Certified correlations of the spin-(½, 3/2, 3/2, ½) Heisenberg chain of linked tetrahedra

Each cell n ∈ ℤ has spins aₙ, bₙ, cₙ and dₙ of lengths ½, 3/2, 3/2 and ½ (ħ = 1), and

H = Σₙ [aₙ·bₙ + aₙ·cₙ + aₙ·dₙ + bₙ·cₙ + bₙ·dₙ + cₙ·dₙ − 0.5 dₙ·aₙ₊₁].

Bound the mean of O = cₙ·aₙ₊₁, averaged over n, in every ground state, and then other correlations.

Bounds, including those on probabilities, are rounded outwards (lower ones down, upper ones up). Widths and probabilities come from the printed bounds.

The spectrum of O runs from −1.25 to 0.75. A matrix-product state of bond dimension χ = 48 has energy at most U = −4.5207 per cell. A ground state of H is a trial state for H + tΣₙO, so if that operator's energy is at least L(t), then t⟨O⟩ ≥ L(t) − U.

For t = 0.25, that operator is the sum of the translates of

K = a₁·b₁ + a₁·c₁ + a₁·d₁ + b₁·c₁ + b₁·d₁ + c₁·d₁ − 0.5 d₁·a₂ + 0.25 c₁·a₂.

The lowest sectors of K begin at −4.6533 for total spin ½, −3.740 for 3/2 and −1.617 for 5/2. So ⟨O⟩ ≥ (−4.654 + 4.5207)/0.25 ≥ −0.534.

For t = −0.25, take

K = a₁·b₁ + a₁·c₁ + a₁·d₁ + b₁·c₁ + b₁·d₁ + c₁·d₁ − 0.5 d₁·a₂ − 0.25 c₁·a₂.

The lowest sectors of K begin at −4.6173 for total spin ½, −3.759 for 3/2 and −1.774 for 5/2. So ⟨O⟩ ≤ (−4.618 + 4.5207)/(−0.25) ≤ 0.390.

Averaged over translations, any state's density matrix on the consecutive sites a₁, b₁, c₁, d₁, a₂, b₂, c₂, d₂ (written a₁…d₂) has equal marginals on its first and last four spins. Minimizing the energy over all such matrices, at round values of t picked with hindsight from the optimization below, gives:

t | L(t) | ⟨O⟩
−0.5 | −4.707 | ≤ 0.373
−0.2 | −4.5765 | ≤ 0.279
−0.1 | −4.5488 | ≤ 0.281
0.1 | −4.5499 | ≥ −0.292
0.2 | −4.5817 | ≥ −0.305
0.5 | −4.743 | ≥ −0.445

With t optimized for each side (in places only coarsely), and shown rounded, the interval closes as follows. Each row rests on separate certificates, which are not printed. Widths are fractions of the operator's spectral range.

best cluster tried of each length, by L(0) | L(0) | best t found (lower, upper) | ⟨O⟩ | width | time
a₁…a₂ | −4.537 | 0.149, −0.1714 | −0.493 to 0.371 | 43% | 0.4 s
d₁…a₃ | −4.537 | 0.1054, −0.126 | −0.375 to 0.351 | 36% | 0.2 s
c₁…a₃ | −4.537 | 0.126, −0.14 | −0.287 to 0.271 | 28% | 0.6 s
a₁…d₂ | −4.537 | 0.10, −0.1714 | −0.292 to 0.273 | 28% | 15 s

Without any U, a₁…d₂ allows −1.25 to 0.75; with U = −2.62499 (χ = 1), −1.25 to 0.75; with U = −4.142 (χ = 2), −1.007 to 0.746. Taking the best of all these bounds on each side gives −0.287 ≤ ⟨O⟩ ≤ 0.271.

The same method bounds other means. The last two columns, from the density matrix that gives L(0) and from the trial state, are uncertified.

operator | spectral range | proved on a₁…d₂ | width | at L(0) | trial state
aₙ·bₙ | 2 | −1.240 to 0.75 | 99.5% | 0.000 | −1.215
aₙ·cₙ | 2 | −1.240 to 0.75 | 99.5% | 0.000 | 0.695
aₙ·dₙ | 1 | −0.747 to 0.25 | 99.7% | −0.722 | −0.218
bₙ·cₙ | 6 | −3.75 to −2.746 | 17% | −3.750 | −3.223
dₙ·aₙ₊₁ | 1 | 0.047 to 0.190 | 14% | 0.128 | 0.078
(bₙ·cₙ)² | 13.5 | 7.550 to 14.0625 | 48% | 14.062 | 10.640
cₙ·aₙ₊₁ | 2 | −0.292 to 0.273 | 28% | 0.000 | −0.142
bₙ·aₙ₊₁ | 2 | −0.295 to 0.273 | 28% | 0.000 | 0.081
cₙ·bₙ₊₁ | 6 | −0.652 to 0.647 | 22% | 0.000 | 0.208

These averages over n have consequences. The spins aₙ and bₙ add up to 1 with mean probability 0.0 to 99.5%. The spins aₙ and cₙ add up to 1 with mean probability 0.0 to 99.5%. The spins bₙ and cₙ are entangled for at least some n, as −2.746 < −2.25, the limit for separable states. The signs of ⟨aₙ·bₙ⟩, ⟨aₙ·cₙ⟩, ⟨aₙ·dₙ⟩, ⟨cₙ·aₙ₊₁⟩, ⟨bₙ·aₙ₊₁⟩ and ⟨cₙ·bₙ₊₁⟩ stay open.